Temple and Schur bounds for Cu₆ as a centred wheel with 5 spokes

All 6 sites are Cu²⁺ (s = 1/2). H = Σ J Sᵢ·Sⱼ over 10 bonds (model values, cm⁻¹):
J = 20 on 1–2, 1–5, 3–4, 4–5
J = −20 on 1–6, 2–6, 4–6, 5–6
J = −16 on 3–6
J = 15 on 2–3
Bound E(S), the lowest energy of total spin S, and find the ground state's spin.

Bounds are rounded outwards (lower ones down, upper ones up), and the squared elements w and the terms of Schur's sum are rounded up. Errors and differences come from the printed numbers.

With S(…) summing spins, H is H₀ = 20 S₁·S(2,5) + 20 S₃·S₄ − 20 S(1…5)·S₆ plus V = 15 S₂·S₃ + 4 S₃·S₆ + 20 S₄·S₅. If S(2,5), S(1,2,5), S(3,4) and S(1…5) have spins a, b, c and d, H₀ has Kambe's levels ε = −10 a(a+1) + 10 b(b+1) + 10 c(c+1) + 10 d(d+1) − 10 S(S+1) − 15. Piece by piece,
  4 S₃·S(2,6) ≥ −4×(1/2)×(1 + 1) = −4
  11 S₂·S₃ ≥ −11×(1/2)×(1/2 + 1) = −8.25
  20 S₄·S₅ ≥ −20×(1/2)×(1/2 + 1) = −15
Pairs in several pieces get their full J: 11 + 4 = 15 on 2–3. So V ≥ −4 − 8.25 − 15 = −27.25.

By Weyl, a sector's nth level is at least its nth ε − 27.25; ρ is this bound for n = 2. Its first Kambe state has ⟨H⟩ = η ≥ E, where each bond of V adds J × projection factors × the dot product of the groups it joins. V's squared elements w to other states follow from 6j symbols, and only nonzero ones are listed. Temple gives E ≥ η − Σw/(ρ − η) if η < ρ. The Schur complement gives E ≥ L if L < ρ and Σ w/(ε − 27.25 − L) ≤ η − L.

S = 1, 9 multiplets: (a, b, c, d) = (1, 1/2, 0, 1/2) at ε = −40, (0, 1/2, 0, 1/2) at −20, (1, 1/2, 1, 1/2) at −20, (0, 1/2, 1, 1/2) at 0, …
  η = −40 + 0 + 0 + 0 = −40, and ρ = −47.25.
  To (1, 1/2, 1, 1/2) at −20: w = (2×15 + 4 − 2×20)²×1/48 = 0.75
  To (0, 1/2, 1, 1/2) at 0: w = (15 + 20)²×1/16 < 76.563
  To (1, 3/2, 1, 1/2) at 10: w = (15 − 20)²×1/24 < 1.0417
  To (1, 1/2, 1, 3/2) at 10: w = 4²×1/6 < 2.6667
  Temple fails, as η ≥ ρ.
  Schur: L = −47.47 works, as 0.75/0.22 + 76.563/20.22 + 1.0417/30.22 + 2.6667/30.22 ≤ 3.4091 + 3.7865 + 0.0345 + 0.0883 = 7.3184 ≤ 7.47.

S = 2, 5 multiplets: (a, b, c, d) = (1, 1/2, 1, 3/2) at ε = −30, (1, 3/2, 0, 3/2) at −20, (0, 1/2, 1, 3/2) at −10, (1, 3/2, 1, 3/2) at 0, …
  η = −30 + 15×(2/3)×(1/2)×(1/2) + 4×(1/3)×(3/4) + 20×(1/2)×(2/3)×(1/2) = −139/6, between −23.167 and −23.166, and ρ = −47.25.
  To (1, 3/2, 0, 3/2) at −20: w = (15 − 20)²×1/48 < 0.5209
  To (0, 1/2, 1, 3/2) at −10: w = (15 − 20)²×1/48 < 0.5209
  To (1, 3/2, 1, 3/2) at 0: w = (15 + 20)²×5/144 < 42.54
  Temple fails, as η ≥ ρ.
  Schur: L = −47.28 works, as 0.5209/0.03 + 0.5209/10.03 + 42.54/20.03 ≤ 17.364 + 0.052 + 2.124 = 19.54 ≤ 24.113.

S = 0, 5 multiplets: (a, b, c, d) = (1, 1/2, 0, 1/2) at ε = −20, (0, 1/2, 0, 1/2) at 0, (1, 1/2, 1, 1/2) at 0, (0, 1/2, 1, 1/2) at 20, …
  η = −20 + 0 + 0 + 0 = −20, and ρ = −27.25.
  To (1, 1/2, 1, 1/2) at 0: w = (2×15 − 3×4 − 2×20)²×1/48 < 10.09
  To (0, 1/2, 1, 1/2) at 20: w = (15 + 20)²×1/16 < 76.57
  To (1, 3/2, 1, 1/2) at 30: w = (15 − 20)²×1/24 < 1.042
  Temple fails, as η ≥ ρ.
  Schur: L = −29.08 works, as 10.09/1.83 + 76.57/21.83 + 1.042/31.83 ≤ 5.514 + 3.508 + 0.033 = 9.055 ≤ 9.08.

S = 3, 1 multiplet: (a, b, c, d) = (1, 3/2, 1, 5/2) at ε = −10.
  η = −10 + 15×(1/3)×(1/2)×(3/2) + 4×(1/5)×(5/4) + 20×(1/2)×(1/3)×(3/2) = −0.25, which is E.

Diagonalization certifies −42.00151 ≤ E(1) ≤ −42.00150. Errors from that upper end, relative to η − E ≈ −40 + 42.0015 = 2.0015, with Schur and Ritz keeping the lowest Kambe states exactly:
  Weyl: ≥ −67.25 (1261%)
  1 state: ≥ −47.47 (273%), ≤ −40 (100%)
  3 states: ≥ −44.69 (134%), ≤ −40.14 (93%)
  6 states: ≥ −42.00176 (0.013%), ≤ −42.00086 (0.032%)
Second-order perturbation theory, −40 − 0.75/20 − 76.563/40 − 1.0417/50 − 2.6667/50 ≈ −42.026, is too low by 1.2% of η − E.

That leaves S = 1 and 2 open. With every sector diagonalized, E(1) ≤ −42.0015 and any other spin has E ≥ −26.532, so 1 is lowest, by at least 15.4695 cm⁻¹.